Casimir inequalities for a spin-(½, 1, 1) Heisenberg strip with three sites, two triangles and two pentagons per cell

Each cell n ∈ ℤ has spins aₙ, bₙ and cₙ of lengths ½, 1 and 1 (ħ = 1), and

H = Σₙ [aₙ·bₙ + 2 (aₙ·cₙ + aₙ·bₙ₊₁ + bₙ·cₙ + bₙ·bₙ₊₁ + cₙ·aₙ₊₂)].

Bound the ground-state energy per cell, e, in exact rationals by adding angular momenta.

Bounds and percentage ranges are rounded outwards (lower ends down, upper ends up), but a fraction's decimal after ≈ is rounded to the nearest. The gap and percentages come from the printed bounds.

Averaged over n, let x = ⟨aₙ·bₙ⟩, y = ⟨aₙ·cₙ⟩, z = ⟨aₙ·bₙ₊₁⟩, u = ⟨bₙ·cₙ⟩, v = ⟨bₙ·bₙ₊₁⟩ and w = ⟨cₙ·aₙ₊₂⟩, so that e = x + 2y + 2z + 2u + 2v + 2w. A block here is two groups of spins, with one coupling inside each and one between them. The pairs in a group of total length A add up to [A(A + 1) − Σs(s + 1)]/2, and groups of lengths A ≥ B have a scalar product in [−B(A + 1), AB]. A block's lowest level is a linear inequality on the means, and a linear program combines these.

Single bonds give x ≥ −1, y ≥ −1, z ≥ −1, u ≥ −2, v ≥ −2 and w ≥ −1, so e ≥ −1 − 2 − 2 − 4 − 4 − 2 = −15.

Blocks of three spins:
- (a₁ + b₁ + c₁)² ≥ 3/4 (spin ½ or more) puts its three pairs' sum at or above (3/4 − 3/4 − 2×2)/2, so x + y + u ≥ −2 (the last optimum had −4).
- a₁·(c₁ + b₂) ≥ −½×(2 + 1), so y + z ≥ −3/2 (was −2).
- a₃·(c₁ + c₃) ≥ −½×(2 + 1), so y + w ≥ −3/2 (was −2).
- a₃·(c₁ + b₄) ≥ −½×(2 + 1), so z + w ≥ −3/2 (was −2).
- b₁·(c₁ + b₂) ≥ −1×(2 + 1), so u + v ≥ −3 (was −4).
- b₂·(b₁ + b₃) ≥ −1×(2 + 1), so v ≥ −3/2 (was −2).
Then e = (x + y + u) + (1/2)(y + z) + (1/2)(y + w) + (3/2)(z + w) + (u + v) + v ≥ −2 − 3/4 − 3/4 − 9/4 − 3 − 3/2 = −41/4 = −10.25. An optimal point is x = 1/4, y = −3/4, z = −3/4, u = −3/2, v = −3/2, w = −3/4.

Blocks of four spins:
- With a₁ + b₁ of length ½ or 3/2, (a₁ + b₁)·(c₁ + b₂) + 2 a₁·b₁ is at least −3/2 − 2 = −7/2 or −9/2 + 1 = −7/2, so 2x + y + z + u + v ≥ −7/2 (was −4).
- a₃·(c₁ + c₃ + b₄) ≥ −½×(3 + 1), so y + z + w ≥ −2 (was −9/4).
- c₁·(a₁ + b₁ + a₃) ≥ −1×(2 + 1), so y + u + w ≥ −3.
- b₂·(a₁ + b₁ + c₂) ≥ −1×(5/2 + 1), so z + u + v ≥ −7/2 (was −15/4).
- b₂·(b₁ + c₂ + b₃) ≥ −1×(3 + 1), so u + 2v ≥ −4 (was −9/2).
Then e = (1/2)(2x + y + z + u + v) + (5/6)(y + z + w) + (2/3)(y + u + w) + (1/6)(z + u + v) + (1/2)(z + w) + (2/3)(u + 2v) ≥ −7/4 − 5/3 − 2 − 7/12 − 3/4 − 8/3 = −113/12 ≈ −9.4167. An optimal point is x = 1/4, y = −1/2, z = −2/3, u = −5/3, v = −7/6, w = −5/6.

Blocks of five spins:
- b₂·(a₁ + b₁ + c₂ + b₃) ≥ −1×(7/2 + 1), so z + u + 2v ≥ −9/2 (was −14/3).
Then e = (1/2)(2x + y + z + u + v) + (3/4)(y + z + w) + (3/4)(y + u + w) + (1/4)(z + u + 2v) + (1/2)(z + w) + (1/2)(u + 2v) ≥ −7/4 − 3/2 − 9/4 − 9/8 − 3/4 − 2 = −75/8 = −9.375. An optimal point is x = 1/8, y = −1/2, z = −1/2, u = −3/2, v = −5/4, w = −1. Such blocks of six gain nothing in x, y, z, u, v and w alone.

Bring in the uncoupled p = ⟨bₙ·aₙ₊₂⟩ and q = ⟨aₙ·aₙ₊₂⟩, which must cancel in the end:
- With a₁ + b₁ + a₃ of length 0, 1 or 2, 2 c₁·(a₁ + b₁ + a₃) + a₁·b₁ + a₁·a₃ + b₁·a₃ is at least 0 − 7/4 = −7/4, −4 − 3/4 = −19/4 or −6 + 5/4 = −19/4, so x + 2y + 2u + 2w + p + q ≥ −19/4.
- With a₁ + b₁ of length ½ or 3/2, −3 a₃·(a₁ + b₁) + a₁·b₁ is at least −3/4 − 1 = −7/4 or −9/4 + 1/2 = −7/4, so x − 3p − 3q ≥ −7/4.
Then e = (1/5)(2x + y + z + u + v) + (9/20)(x + 2y + 2u + 2w + p + q) + (3/20)(x − 3p − 3q) + (9/10)(y + z + w) + (7/10)(z + u + 2v) + (1/5)(z + w) + (1/5)(u + 2v) ≥ −7/10 − 171/80 − 21/80 − 9/5 − 63/20 − 3/10 − 4/5 = −183/20 = −9.15. An optimal point is x = 1/20, y = −1/2, z = −1/2, u = −6/5, v = −7/5, w = −1, p = 1/2, q = 1/10.

All two-group blocks of up to six among nine consecutive spins (ordered a₁, b₁, c₁, a₂, …), with 24 unknowns, give e ≥ −9 from 9 inequalities, a separate certificate that is not printed. The uncoupled p and q were picked with hindsight, by trying subsets of the means in this program's certificate.

From above, take products of blocks in which two groups at full length are coupled to their least total spin. The projection theorem gives the moments, and a bond between blocks has their product. Periods of 1, 2 and 3 cells were searched.
- Single spins, repeated every two cells: point a₁, b₁, c₂ up and c₁, a₂, b₂ down. Then x = 1/2, y = −1/2, z = −1/2, u = −1, v = −1 and w = −1/2, so e ≤ −13/2 = −6.5.
- Pairs: nothing lower was found.
- Up to four spins, repeated every two cells: couple a₁ + c₂ + b₃ (spin 5/2) with b₂ to total spin 3/2, pointing up, so that, for example, ⟨a₁·b₂⟩ = −7/10, ⟨b₂·c₂⟩ = −7/5, ⟨aᶻ₁⟩ = 21/50, ⟨cᶻ₂⟩ = 21/25 and ⟨bᶻ₂⟩ = −3/5; point c₁, a₂ down. Then x = (441/1250 + 3/10)/2 = 204/625, y = −21/50, z = (−7/10 − 21/50)/2 = −14/25, u = (−21/25 − 7/5)/2 = −28/25, v = (−63/125 − 7/5)/2 = −119/125 and w = −21/50, so e ≤ −4136/625 = −6.6176.

Numerically, weighted clusters of 9 spins certify e ≥ −8.644 (0.3 s for the best cluster tried), and a matrix-product state of bond dimension 32 certifies e ≤ −8.197 (2 s). The gap between the rational bounds −9 (from all two-group blocks) and −4136/625 is 2.38, about 29% of |e| ≈ 8.197. By the numerical bounds, the rational lower bound's own error is 14 to 34% of that gap.

The matrix-product state has x = 0.448, y = −0.653, z = −0.562, u = −1.322, v = −1.141, w = −0.645, p = 0.406 and q = 0.199 (uncertified). Its excess over −183/20, which includes its own error, is the sum of each inequality's slack times its multiplier:

inequality | slack | multiplier | product
2x + y + z + u + v ≥ −7/2 | 0.718 | 1/5 | 0.144
x + 2y + 2u + 2w + p + q ≥ −19/4 | 0.563 | 9/20 | 0.253
x − 3p − 3q ≥ −7/4 | 0.383 | 3/20 | 0.057
y + z + w ≥ −2 | 0.140 | 9/10 | 0.126
z + u + 2v ≥ −9/2 | 0.334 | 7/10 | 0.234
z + w ≥ −3/2 | 0.293 | 1/5 | 0.059
u + 2v ≥ −4 | 0.396 | 1/5 | 0.079

These products, from the rounded means, add up to 0.952.

With coupling J on the y, z, u, v and w bonds, e = x + Jy + Jz + Ju + Jv + Jw. Keep to coupled pairs. Other blocks then matter too:
- a₃·(c₁ + b₃) ≥ −½×(2 + 1), so x + w ≥ −3/2.

J | optimal x, y, z, u, v, w | e ≥
0 to 1/3 | −1, 0, −1/6, −1, −1/3, −1/2 | −1 − 2J
1/3 to 1/2 | −1/2, −1/2, −1/2, −1, −1/2, −1 | −1/2 − (7/2)J
1/2 to 4 | 1/8, −1/2, −1/2, −3/2, −5/4, −1 | 1/8 − (19/4)J